Partition function of an Ising model with couplings of both signs on four fused hexagons

Spins σ = ±1 on sites a to p have H = −ΣJσσ′ over 19 bonds.
J = 1: de, hi, in, jk, kp, lm, mn, no
J = −1: ab, af, bc, cd, ch, ej, fg, gh, gl, ij, op
Bound ln Z at kT = 2.

Bounds are rounded outwards (lower ones down, upper ones up), and the gaps between them come from the printed numbers.

As a trial state, keep only the tree ab, af, ch, de, ej, fg, gh, hi, ij, in, jk, kp, lm, mn, no. Correlations multiply along it, with t = tanh(1/2) = 0.4621, so the other bonds' J⟨σσ⟩ are: bc via afgh, t⁵; cd via hije, t⁵; gl via hinm, t⁵; op via nijk, t⁵. Gibbs–Bogoliubov adds (4t⁵)/T to 16 ln 2 + 15 ln cosh(1/2), so ln Z ≥ 12.934. Retuning the tree's correlations gives 12.942, with hi moving most, to 0.51.

If a random tree contains each bond with probability ρ, then H is the mean of tree models with couplings J/ρ, and convexity bounds ln Z from above. With the two trees
ab, af, bc, cd, de, ej, fg, gh, hi, jk, kp, lm, mn, no, op
ab, bc, ch, de, ej, fg, gh, gl, ij, in, kp, lm, mn, no, op
equally likely, ln Z ≤ 16 ln 2 + 11 ln cosh(1/2) + 4 ln cosh(1) ≤ 14.147. Over all 1,092 spanning trees, ρ is the effective resistance: 194/273 on ch, gh, ij, in; 5/7 on hi; 74/91 on cd, de, ej, gl, lm, mn; 32/39 on ab, af, bc, fg, jk, kp, no, op. That gives 13.925.

Any n sites can hold Σρ ≤ n − 1, and within that limit the best ρ evens out |J|/ρ. The densest part is the whole graph, with Σ|J| = 19 for 15 tree bonds. So ln Z ≤ 16 ln 2 + 15 ln cosh(19/30) ≤ 13.917, whatever the signs.

Splitting Z by the relative signs of some spins merges them into one, which feels the sum of their fields. Each line bounds one branch's ln Z with its own best ρ, after any constant ΣJσσ′/T among the merged spins.
b = d: field −a − 2c + e; 15 ln 2 + ln cosh(1) + 13 ln cosh(17/26) ≤ 13.432
b = −d: field −a − e; 15 ln 2 + 13 ln cosh(8/13) + ln cosh(1/2) ≤ 12.838
b = d = a: field −2c + e − f; −1/2 + 14 ln 2 + ln cosh(1) + 12 ln cosh(2/3) ≤ 12.128
b = d = −a: field −2c + e + f; 1/2 + 14 ln 2 + ln cosh(1) + 12 ln cosh(2/3) ≤ 13.128
b = −d = a: field −e − f; −1/2 + 14 ln 2 + 12 ln cosh(5/8) + ln cosh(1/2) ≤ 11.530
b = −d = −a: field −e + f; 1/2 + 14 ln 2 + 12 ln cosh(5/8) + ln cosh(1/2) ≤ 12.530
b = d = a = e: field −2c − f − j; 13 ln 2 + ln cosh(1) + 5 ln cosh(7/10) + 6 ln cosh(2/3) ≤ 11.826
b = d = a = −e: field −2c − f + j; −1 + 13 ln 2 + ln cosh(1) + 5 ln cosh(7/10) + 6 ln cosh(2/3) ≤ 10.826
b = d = −a = e: field −2c + f − j; 1 + 13 ln 2 + ln cosh(1) + 5 ln cosh(7/10) + 6 ln cosh(2/3) ≤ 12.826
b = d = −a = −e: field −2c + f + j; 13 ln 2 + ln cosh(1) + 5 ln cosh(7/10) + 6 ln cosh(2/3) ≤ 11.826
b = −d = a = e: field −f − j; −1 + 13 ln 2 + 11 ln cosh(7/11) + ln cosh(1/2) ≤ 10.223
b = −d = a = −e: field −f + j; 13 ln 2 + 11 ln cosh(7/11) + ln cosh(1/2) ≤ 11.223
b = −d = −a = e: field f − j; 13 ln 2 + 11 ln cosh(7/11) + ln cosh(1/2) ≤ 11.223
b = −d = −a = −e: field f + j; 1 + 13 ln 2 + 11 ln cosh(7/11) + ln cosh(1/2) ≤ 12.223
The table sums Z over these branches and those of further splits, giving each its own retuned tree for the lower bound. The spins are picked greedily for the upper bound, in an untimed search. Gaps are relative to ln Z − 16 ln 2, which by enumeration is 2.323.
spins merged | ln Z ≥ | ln Z ≤ | gap | time
bd | 12.992 | 13.872 | 38% | 0.1 s
bda | 13.004 | 13.880 | 38% | 0.3 s
bdae | 13.009 | 13.889 | 38% | 0.5 s
bdaek | 13.066 | 13.848 | 34% | 0.9 s
bdaekp | 13.080 | 13.861 | 34% | 2 s
bdaekpf | 13.112 | 13.879 | 33% | 3 s
bdaekpfh | 13.259 | 13.756 | 21% | 5 s

Of four rings of 6 bonds, none is frustrated. Enumeration gives the levels −19 (×2), −15 (×36), −13 (×118), −11 (×436), … and ln Z = 13.413. Bethe's choice ρ = 1 gives 13.373. At other temperatures, without branching, ln Z is bounded as follows.
T | tree ≥ | exact | reweighted ≤
8 | 11.20 | 11.24 | 11.28
4 | 11.55 | 11.68 | 11.84
1 | 19.90 | 20.16 | 20.84
1/2 | 38.69 | 38.70 | 38.79